Inner projections for two electrons on a sphere around a magnetic monopole

Two electrons on a sphere that is pierced evenly by one flux quantum have H = ½(π₁² + π₂²) + V, with V = 3/r along the chord r, for unit radius. For a radius of 3 bohr the energy is E/9 hartree. The π are kinetic momenta, every Landau level is kept, and there is no Zeeman term. E is the second level with total angular momentum 0, whose states are spatially antisymmetric.

Bounds are rounded outwards (lower ones down, upper ones up). Gaps come from the printed numbers.

Write the state as f(r) times the free state in the lowest Landau level. On f, H = 1/2 + K + V, and means ⟨…⟩ have the weight r³ on [0, 2]. Here Krᵏ = ¼k(k + 4) rᵏ − k(k + 2) rᵏ⁻², so Kr = −3/r + (5/4)r and Kr² = −8 + 3r². Its levels are 0, 3, 8, 15, … ⟨Krᵏ⟩ = 0 and ⟨r⟩ = 8/5 give ⟨r⁻¹⟩ = 2/3, ⟨r²⟩ = 8/3, ⟨r³⟩ = 32/7, ⟨r⁴⟩ = 8 and ⟨r⁵⟩ = 128/9.

Schwarz's inequality gives V ≥ |g⟩⟨g|/⟨g²/V⟩ for any g. Choosing g = (K − ε)f makes this weaker repulsion solvable: it lifts as many of K's levels above ε as the quadratic form G = ⟨fg⟩ + ⟨g²/V⟩ has negative directions. Try f = 1 − (3/8)r², with Kf = 3 − (9/8)r² and 1/V = r/3:
⟨f²⟩ = ⟨1 − (3/4)r² + (9/64)r⁴⟩ = 1 − 2 + 9/8 = 1/8
⟨rf²⟩ = ⟨r − (3/4)r³ + (9/64)r⁵⟩ = 8/5 − 24/7 + 2 = 6/35.
So G = (2/35)(ε − 3)² − (1/8)(ε − 3), negative from 3.000 to 5.188. Hence E − 1/2 ≥ 5.187.

At ε = 5.484, one of two levels must be lifted:
f = 1 + 2.8r − 2r²
g = −8.4/r + 10.516 − 11.8552r + 4.968r²
⟨fg⟩ ≈ ⟨−8.4/r − 13.004 + 34.3896r − 49.25856r² + 37.6208r³ − 9.936r⁴⟩ ≈ −2.44400
⟨g²/V⟩ ≈ ⟨23.52/r − 58.8896 + 103.25121r − 110.93366r² + 81.677581r³ − 39.264422r⁴ + 8.227008r⁵⟩ ≈ 2.44343.
G ≈ −0.00057 < 0, so E − 1/2 ≥ 5.484. Bazley's projection on 2, 3, 4, 8 and 16 of K's eigenfunctions gives 5.360, 5.477, 5.498, 5.5112 and 5.51293.

Building f from the first n of 1, r, r², …, with Rayleigh–Ritz in the same, encloses E − 1/2. Gaps are relative to V's shift of this level, about 2.51.
n | lower | upper | gap | time
3 | 5.484 | 5.526 | 1.7% | 10 ms
4 | 5.5131728 | 5.5131787 | 0.00024% | 10 ms
6 | 5.51317775031 | 5.51317775057 | 1.0×10⁻⁸% | 20 ms
So 6.01317775031 ≤ E ≤ 6.01317775057.